Moment hierarchy for the transverse-field Ising ferromagnet on a modulated ruby lattice, J = (−1, −0.5, −0.5), h = 1.5

Spins 1/2 with Pauli matrices X, Y, Z sit on an infinite ruby lattice with a periodic pattern of couplings. Its 2D cell has six sites (A1 to A6), and A5(0,1) is A5 shifted by (0,1) cells. Each cell's twelve bonds form three symmetry classes:
class 1, J₁ = −1: A1–A5(0,1), A2–A3(−1,0), A4–A6 (making dimers)
class 2, J₂ = −0.5: A1–A3, A1–A6, A2–A4, A2–A5, A3–A6, A4–A5 (making triangles)
class 3, J₃ = −0.5: A1–A2, A3–A4(0,1), A5–A6(−1,0) (making dimers)
H = Σ J ZᵢZⱼ − h Σ Xᵢ counts each bond once, with h = 1.5. Bound the ground-state energy per site, e.

Bounds and proved ranges are rounded outwards (lower ends down, upper ends up), and a tiny safety margin can shift even round values. Gaps and percentages come from the printed numbers.

Let z₁, z₂, z₃ be the means of ⟨ZZ⟩ over each class and x that of ⟨X⟩ over the sites. Then e = −0.5 z₁ − 0.5 z₂ − 0.25 z₃ − 1.5 x. A site's X term anticommutes with its half of its bonds, of norm 1.25. Their squares add, so e ≥ −√(1.5² + 1.25²) ≥ −1.9526.

Any state bounds e from above. These repeat a unit along the given cell vectors, perhaps with commuting or disjoint gates on top, so that interval arithmetic can evaluate them on the infinite lattice.
optimized unit | repeated by | e ≤
six unentangled spins | (1,0) (0,1) | −1.7 + 10⁻⁶
six spins with 12 commuting gates exp(−iθSᶻSᶻ), one a bond, in local axes | (1,0) (0,1) | −1.7169
one 16-site and one 2-site cluster | (1,1) (1,−2) | −1.7140
one 12-site cluster joined by one 4-site and two 3-site gates | (1,0) (1,−2) | −1.7180

The matrix ⟨P†Q⟩ over any list of operators is positive semidefinite in every state. A ground state averaged over symmetries keeps its energy, so entries can be equated under translations and 6 point operations, and many vanish or coincide by spin symmetries and time reversal. Optimizing over the remaining entries, or moments, is a semidefinite program, whose dual certificate is verified in interval arithmetic. The list is centred on A1, with 1 included, and reach is the sum of an operator's sites' distances from the centre, in bonds. For example, with A1, A5(0,1), A3, A2 as sites 0 to 3, the matrix's real part includes
P \ Q | Z₀ | Z₁ | Z₂ | Z₃ | iY₀
Z₀ | 1 | z₁ | z₂ | z₃ | x
Z₁ | z₁ | 1 | ⟨Z₁Z₂⟩ | ⟨Z₁Z₃⟩ | 0
Z₂ | z₂ | ⟨Z₁Z₂⟩ | 1 | ⟨Z₂Z₃⟩ | 0
Z₃ | z₃ | ⟨Z₁Z₃⟩ | ⟨Z₂Z₃⟩ | 1 | 0
iY₀ | x | 0 | 0 | 0 | 1

rung | operators added (how many) | moments | e ≥ | relative gap to −1.7180 | uncertified z₁, z₂, z₃, x | seconds
1 | X, Y, Z to reach 1 (15); H's own bond strings to reach 1 (4) | 33 | −1.7968 | 4.6% | 0.61, 0.59, 0.58, 0.70 | <0.1
2 | X, Y, Z to reach 2 (39); H's own bond strings to reach 2 (5) | 101 | −1.7588 | 2.4% | 0.62, 0.58, 0.58, 0.67 | <0.1
3 | other Pauli strings on bonds to reach 2 (40) | 294 | −1.7401 | 1.3% | 0.59, 0.56, 0.56, 0.68 | <0.1
4 | products of spins two steps apart to reach 2 (117) | 1219 | −1.7337 | 0.91% | 0.59, 0.55, 0.55, 0.68 | 0.9
5 | three-spin products to reach 2 (162) | 1280 | −1.7317 | 0.80% | 0.59, 0.55, 0.54, 0.69 | 0.9
6 | H's own bond strings to reach 6 (38); products of spins two steps apart to reach 3 (171) | 4488 | −1.7298 | 0.69% | 0.58, 0.55, 0.54, 0.69 | 23
Three-spin products live on connected triples.

Starting from rung 5's −1.7317, each group of operators is either dropped or extended by one shell, and the extensions' gains were used to choose rung 6:
operators | e ≥ if dropped | next reach (how many) | moments | e ≥ if extended
X, Y, Z | −1.7318 | not run | – | –
H's own bond strings | −1.7317 | 3 (15) | 1688 | −1.7309
other Pauli strings on bonds | −1.7320 | not run | – | –
products of spins two steps apart | −1.7342 | 3 (171) | 2666 | −1.7302
three-spin products | −1.7337 | not run | – | –
Dropping products of spins two steps apart costs most, 0.0025 or 18% of that rung's gap. Of the extensions that were run, that of products of spins two steps apart gains most, 0.0015 or 11% of that rung's gap. Adding other Pauli strings on bonds gained 0.0187 at first, but only 0.0003 of that is lost by dropping them now.

Rung 6 raises the −1.9526 found by hand to −1.7298, with a separate certificate that isn't printed. So −1.7298 ≤ e ≤ −1.7180, which is 0.0180 to 0.0298 below the unentangled state's −1.7. Quantum Monte Carlo on 864 sites at temperature 1/10 gives an uncertified −1.7191 ± 0.0005. Minimizing and maximizing a mean under rung 5 and e ≤ −1.7180 bounds it too.
symmetry-averaged mean | rung 6, uncertified | best trial state | proved range
z₁ | 0.585 | 0.615 | 0.432 to 0.718
z₂ | 0.546 | 0.583 | 0.375 to 0.694
z₃ | 0.540 | 0.575 | not run
x | 0.686 | 0.650 | 0.563 to 0.805
ZZ on A1–A4 (2 steps) | 0.519 | not run | 0.329 to 0.684
ZZ on A1–A5 (2 steps) | 0.512 | not run | 0.310 to 0.683
ZZ on A1–A4(1,0) (3 steps) | 0.517 | not run | 0.268 to 0.696
ZZ on A1–A4(−1,1) (3 steps) | 0.518 | not run | not run
ZZ on A1–A2(1,−1) (4 steps) | 0.537 | not run | not run

At other values of h, rung 5 and a state with commuting gates, its repeating unit and angles chosen afresh for each row, give these bounds, beside the rung's uncertified means:
h | e ≥ | e ≤ | relative gap | z₁ | z₂ | z₃ | x | ZZ on A1–A4
0 | −1.2501 | −1.2499 | 0.016% | 1.00 | 1.00 | 1.00 | 0.00 | 1.00
0.5 | −1.3004 | −1.3002 | 0.015% | 0.96 | 0.96 | 0.96 | 0.20 | 0.96
1 | −1.4557 | −1.4533 | 0.17% | 0.83 | 0.82 | 0.82 | 0.42 | 0.82
2 | −2.1331 | −2.1071 | 1.2% | 0.33 | 0.25 | 0.24 | 0.89 | 0.19
2.5 | −2.5970 | −2.5866 | 0.40% | 0.22 | 0.15 | 0.14 | 0.95 | 0.08
3.5 | −3.5656 | −3.5625 | 0.087% | 0.15 | 0.09 | 0.08 | 0.98 | 0.03